Relaxation rate of a birth–death process with division

A count n = 0, 1, 2, … rises by one at rate b(n) = 12 + n (inflow + division) and falls by one at rate d(n) = n(n − 1) + 4n²/(n² + 9) (pairwise competition + sigmoidal predation). Bound the generator's gap Δ, with no cut-off on n.

Bounds are rounded outwards (lower ones down, upper ones up), and the constant B in Hardy's inequality is rounded up. Percentages come from the printed bounds.

For any observable f, the differences f(n+1) − f(n) decay under a tridiagonal matrix whose row n is −d(n), a(n) = b(n) + d(n+1), −b(n+1). Constants drop out, so its lowest level is Δ. A positive trial vector with successive ratios v(n) gives Chen's Barta-type bound Δ ≥ inf κ(n), κ = a(n) − d(n)/v(n−1) − b(n+1)v(n).
With v = 1, κ = (2n⁵ + 3n⁴ + 36n³ + 17n² + 234n − 54)/[(n² + 9)(n² + 2n + 10)], and runs −0.6, 119/65, 49/13, 5.56, 7.38, 787/85, …. Its least value is at n = 0, and gives no bound.

From π(n+1)/π(n) = b(n)/d(n+1), the equilibrium π runs 0.0012, 0.035, 0.14, 0.25, 0.25, 0.18, 0.091, 0.036, 0.012, 0.0030, …, with median 4. Hardy's inequality gives Δ ≥ 1/(4B), where B is the largest product of a tail's probability and the resistance Σ1/(πb) between it and the median. From the unrounded π, the largest on each side are 0.178 × 0.775 for n ≤ 2 and 0.143 × 0.576 for n ≥ 6. So Δ ≥ 1/(4 × 0.138) ≥ 1.81.

To force κ ≥ x, take p(n) = b(n+1)v(n) from the pivots p(n) = a(n) − x − b(n)d(n)/p(n−1). Long values of b, d and a are shown to five digits, but used unrounded:
n | b | d | a | p at x = 6.3, rounded down | at 6.4, up
0 | 12 | 0 | 12.4 | 6.1 | 6
1 | 13 | 0.4 | 211/13 | 9.078 | 8.965
2 | 14 | 42/13 | 22 | 10.71 | 10.56
3 | 15 | 8 | 29.56 | 12.05 | 11.8
4 | 16 | 14.56 | 662/17 | 13.3 | 12.8
5 | 17 | 390/17 | 50.2 | 14.57 | 13.34
6 | 18 | 33.2 | 1838/29 | 16.06 | 12.19
7 | 19 | 1316/29 | 5731/73 | 18.52 | 1.377
8 | 20 | 4344/73 | 95.6 | 25.03 | −775
9 | 21 | 75.6 | 114.67 | – | –
As p(8) ≥ b(9), continue with v = 1. Then κ(9 + j) − 6.3 ≥ (20j⁵ + 867j⁴ + 15246j³ + 135053j² + 599454j + 1056510)/[10(j² + 18j + 90)(j² + 20j + 109)] ≥ 0, so Δ ≥ 6.3. The pivot −775 shows that a finite block has a level at or below 6.4, so Δ ≤ 6.4.

The same two tests, with x optimized:
pivots kept | tail v | Δ ≥ | Δ ≤ | width over the best upper bound | seconds
2 | 1 | 1.74 | 11.4 | 153% | 0.2
4 | 1 | 4.55 | 8.76 | 67% | 0.2
6 | 1 | 5.98 | 6.95 | 15% | 0.2
7 | 1 | 6.21 | 6.57 | 5.7% | 0.1
9 | 1 | 6.3141 | 6.342 | 0.44% | 0.2
11 | 1 | 6.31979 | 6.32090 | 0.018% | 0.2
13 | 1 | 6.31997 | 6.32001 | <0.001% | 0.2

So 6.31997 ≤ Δ ≤ 6.32001, a width of under 0.001% of the upper bound. Hardy reaches 29% of that bound. The test function n has ⟨b⟩/Var n ≈ 15.89/2.296, about 1.10 times that bound (uncertified).